Lower bounds from spin-reflection positivity for a C₁₂H₁₂ hydrocarbon with one octagon in the Hubbard model

The molecule is C₁₂H₁₂, with the SMILES C=CC1=CC=CC=CC(C=C)=C1. Its 12 carbons, numbered in that order, have one π orbital each, and the 12 bonds are 1–2–…–11, 3–12 and 9–12. The Hamiltonian is H = −t Σ hᵢⱼ + U Σ nᵢ↑nᵢ↓, where hᵢⱼ = Σσ (c†ᵢσ cⱼσ + h.c.) hops along a bond. Here t = 1 and U = 6, so energies are in units of t.

E(M) is the lowest energy of this finite lattice model with 12 π electrons and Sᶻ = M, that is, with total spin at least M. We certify these energies and the spin gap.

Bounds are rounded outwards (lower ones down, upper ones up), unless marked ≈. Differences and percentages come from the printed numbers, and errors marked < are rounded up.

Atoms 1, 3, 5, 7, 9 and 11 form one sublattice, against six in the other, and we start from half the difference, M = 0. Exchange particles and holes for the down spins, with a sign on one sublattice. A state becomes a 924×924 matrix W, indexed by the occupations a of six up electrons and b of six down holes. H acts as L(W) = TW + WT + D∘W, where T is the spinless hopping, ∘ multiplies entries, and D(a, b) = 36 − 6a·b. The cross term is minus a Gram matrix.

Replacing a Hermitian W by |W| can't raise that term and changes no other, so some lowest state has W₀ ⪰ 0 (Lieb). If W ≻ 0 and L(W) ⪰ eW, then E(0) tr(W₀W) = tr(W₀L(W)) ≥ e tr(W₀W). This matrix form of Barta's bound needs only 924×924 factorizations for 853,776 amplitudes. The Hückel levels are ±2.194, ±1.732, ±1.590, ±1, ±0.811 and 0 (twice). W = 1 has L(W) = 2T, so the lowest six give e ≈ 2×(−7.327) = −14.654. The best determinant found gives −3.87153 and a converged Lanczos vector −5.06285. Errors below are measured from the latter, as shares of the correlation energy between the two, 1.19132.

The matrix exp(−βT) is a projected spin-density-wave state, and multiplying its entries by exp(−gD), a Gutzwiller factor, keeps it positive. With tr W² = 1 and δ = 10⁻⁷ added to the diagonal, the largest e and the Rayleigh quotient bracket E(0) (a dash is below −100):

β | g = 0 | g = 0.05 | g = 0.1 | g = 0.2 | g = 0.3
0.15 | [−9.3, −2.9] | [−10.5, −2.3] | [−11.5, −1.8] | [−12.8, −1.1] | [−13.6, −0.6]
0.3 | [−7.2, −4.11] | [−7.5, −3.7] | [−8.9, −3.2] | [−11.2, −2.0] | [−12.6, −1.1]
0.4 | [−20, −4.10] | [−6.3, −4.21] | [−7.6, −3.8] | [−10.2, −2.5] | [−12.0, −1.5]
0.7 | [−96, −2.5] | [−23, −4.11] | [−6.9, −4.57] | [−8.2, −3.7] | [−10.6, −2.4]
1.5 | [–, 1.1] | [−57, −2.1] | [−20, −3.9] | [−8.8, −4.62] | [−9.3, −3.3]
3 | [–, 2.5] | [−74, −1.0] | [−32, −3.2] | [−14.9, −4.59] | [−12.0, −3.5]

The best lower bound here, at β = 0.4 and g = 0.05, errs by 104%, and the best upper bound, at β = 1.5 and g = 0.2, by 37%. Lanczos vectors grown from W = 1 needn't be positive, so δ is tuned for their lower bounds.

steps | least eigenvalue of W | δ | E(0) ≥ | error | E(0) ≤ | error
4 | −0.009 | 0.03 | −7.24 | 183% | −4.191 | 73%
8 | −0.007 | 0.03 | −7.70 | 221% | −4.818 | 21%
12 | −0.006 | 0.03 | −9.66 | 386% | −5.008 | 4.6%
16 | −0.001 | 0.01 | −8.70 | 305% | −5.0555 | 0.62%
24 | −5×10⁻⁵ | 0.001 | −6.73 | 140% | −5.06276 | 0.0076%
32 | 5×10⁻⁶ | 3×10⁻⁵ | −5.30 | 20% | −5.06285 | <0.0009%

After 105 Lanczos steps, W's eigenvalues begin 0.414, 0.414, 0.210, 0.210 and 0.206. With δ = 10⁻⁹ it proves −5.06287 ≤ E(0) ≤ −5.06285, in 15 s. Other sectors go the same way.

M | size of W | free electrons | E(M) ≥ | E(M) ≤ | E(M) − E(M − 1)
0 | 924 | −14.654 | −5.0629 | −5.0628 | –
1 | 792 | −14.654 | −4.8265 | −4.8264 | [0.2363, 0.2365]
2 | 495 | −13.032 | −4.3196 | −4.3195 | [0.5068, 0.5070]
3 | 220 | −11.032 | −3.6695 | −3.6694 | [0.6500, 0.6502]
4 | 66 | −7.852 | −2.6472 | −2.6471 | [1.0222, 1.0224]
5 | 12 | −4.388 | −1.4108 | −1.4107 | [1.2363, 1.2365]
6 | 1 | 0.000 | 0.0000 | 0.0000 | [1.4107, 1.4108]

So the ground state is a singlet, and the lowest state of higher spin is 0.2363 to 0.2365 above it, against 0.000 for free electrons.